Chiral XY chain with a biquadratic coupling in the potential 0.6(1 − cos x) + 0.8(1 − cos 3x)

An infinite classical chain has planar spins at angles xᵢ, and H = Σ [W(xᵢ₊₁ − xᵢ) + V(xᵢ)], with W(d) = 1 − cos(d − a) + 0.5(1 − cos 2d) and V(x) = 0.6(1 − cos x) + 0.8(1 − cos 3x). Bound the least energy per site, E₀, over all configurations and mean twists, for a = 40°, 65°, 100°, 120°, 140° and 170°.

Bounds are rounded outwards (lower ones down, upper ones up). Gaps come from the printed bounds.

Give the link from x to y the energy W(y − x) + (V(x) + V(y))/2 + u(y) − u(x). For any bounded u the last two terms telescope, so the cheapest link bounds E₀ from below. The symmetry (x, y) → (−y, −x) allows an odd u, so take u = Σ bₘ sin mx, with m = 1 to n. A linear program chooses the bₘ, and interval arithmetic on a refined grid, with a bound on the curvature between its points, proves each minimum. By periodicity only |y − x − a| ≤ π matters.

For a = 40°, the trial state, from a search of periodic ones, has every x = 0°. It gives E₀ ≤ 0.23396, while states with mean steps of 51.4° and 60° lie 448% and 464% higher (such comparisons use unrounded energies, and omit rivals with periods over 7 sites, which can lie closer or slightly lower). With u = 0 a cheapest link runs from about −4° to 4°, and changes sin x by 0.14, which a chain cannot do on average. Percentages are relative to the upper bound.

n | bₘ | lower bound | gap
0 | – | 0.1902 | 19%
1 | 0.66 | 0.23392 | 0.017%

For a = 65°, the trial state has every x = 0°. It gives E₀ ≤ 0.57739, while states with mean steps of 60° and 51.4° lie 99.9% and 126% higher. With u = 0 a cheapest link runs from about −6° to 6°, and changes sin x by 0.21.

n | bₘ | lower bound | gap
0 | – | 0.4838 | 16%
1 | 0.79 | 0.57583 | 0.27%
2 | 0.817, 0.036 | 0.57731 | 0.014%

For a = 100°, the trial state has every x = 0°. It gives E₀ ≤ 1.17365, while states with mean steps of 72° and 51.4° lie 26% and 29% higher. With u = 0 a cheapest link runs from about −7° to 7°, and changes sin x by 0.24.

n | bₘ | lower bound | gap
0 | – | 1.045 | 11%
1 | 0.24 | 1.1006 | 6.2%
2 | 0.37, 0.30 | 1.17361 | 0.0034%

For a = 120°, the trial state takes x = 0°, 115.9°, 244.1° and repeats 360° further on, a mean step of 120°. It gives E₀ ≤ 1.33741, while states with mean steps of 102.9° and 90° lie 1.7% and 3.0% higher. With u = 0 a cheapest link runs from about −127° to 11°, and changes sin x by 0.99.

n | bₘ | lower bound | gap
0 | – | 1.073 | 20%
1 | 0.1 | 1.169 | 13%
2 | 0.070, −0.053 | 1.174 | 12%
3 | 0.073, −0.091, 0.226 | 1.32773 | 0.72%
5 | not listed | 1.33722 | 0.014%

For a = 140°, the trial state takes x = 0°, 139.4°, 337.1°, 474.7°, 605.3°, 742.9°, 940.6° and repeats 1080° further on, a mean step of 154.3°. It gives E₀ ≤ 1.31549, while states with mean steps of 180° and 144° lie 1.2% and 1.8% higher. With u = 0 a cheapest link runs from about −131° to 14°, and changes sin x by 1.0.

n | bₘ | lower bound | gap
0 | – | 1.005 | 24%
1 | 0.084 | 1.087 | 17%
2 | 0.054, −0.060 | 1.090 | 17%
3 | 0.026, −0.130, 0.134 | 1.2399 | 5.7%
5 | not listed | 1.2609 | 4.1%
8 | not listed | 1.3046 | 0.83%

For a = 170°, the trial state takes x = −19.6°, 136.8° and repeats 360° further on, a mean step of 180°. It gives E₀ ≤ 1.13174, while states with mean steps of 154.3° and 144° lie 17% and 27% higher. With u = 0 a cheapest link runs from about −135° to 18°, and changes sin x by 1.0.

n | bₘ | lower bound | gap
0 | – | 1.0584 | 6.5%
1 | 0.0596 | 1.1179 | 1.2%
2 | 0.0355, −0.0664 | 1.1207 | 0.98%
3 | 0.0311, −0.0794, 0.0055 | 1.12939 | 0.21%
5 | not listed | 1.13162 | 0.011%

The lower bounds took 5 s.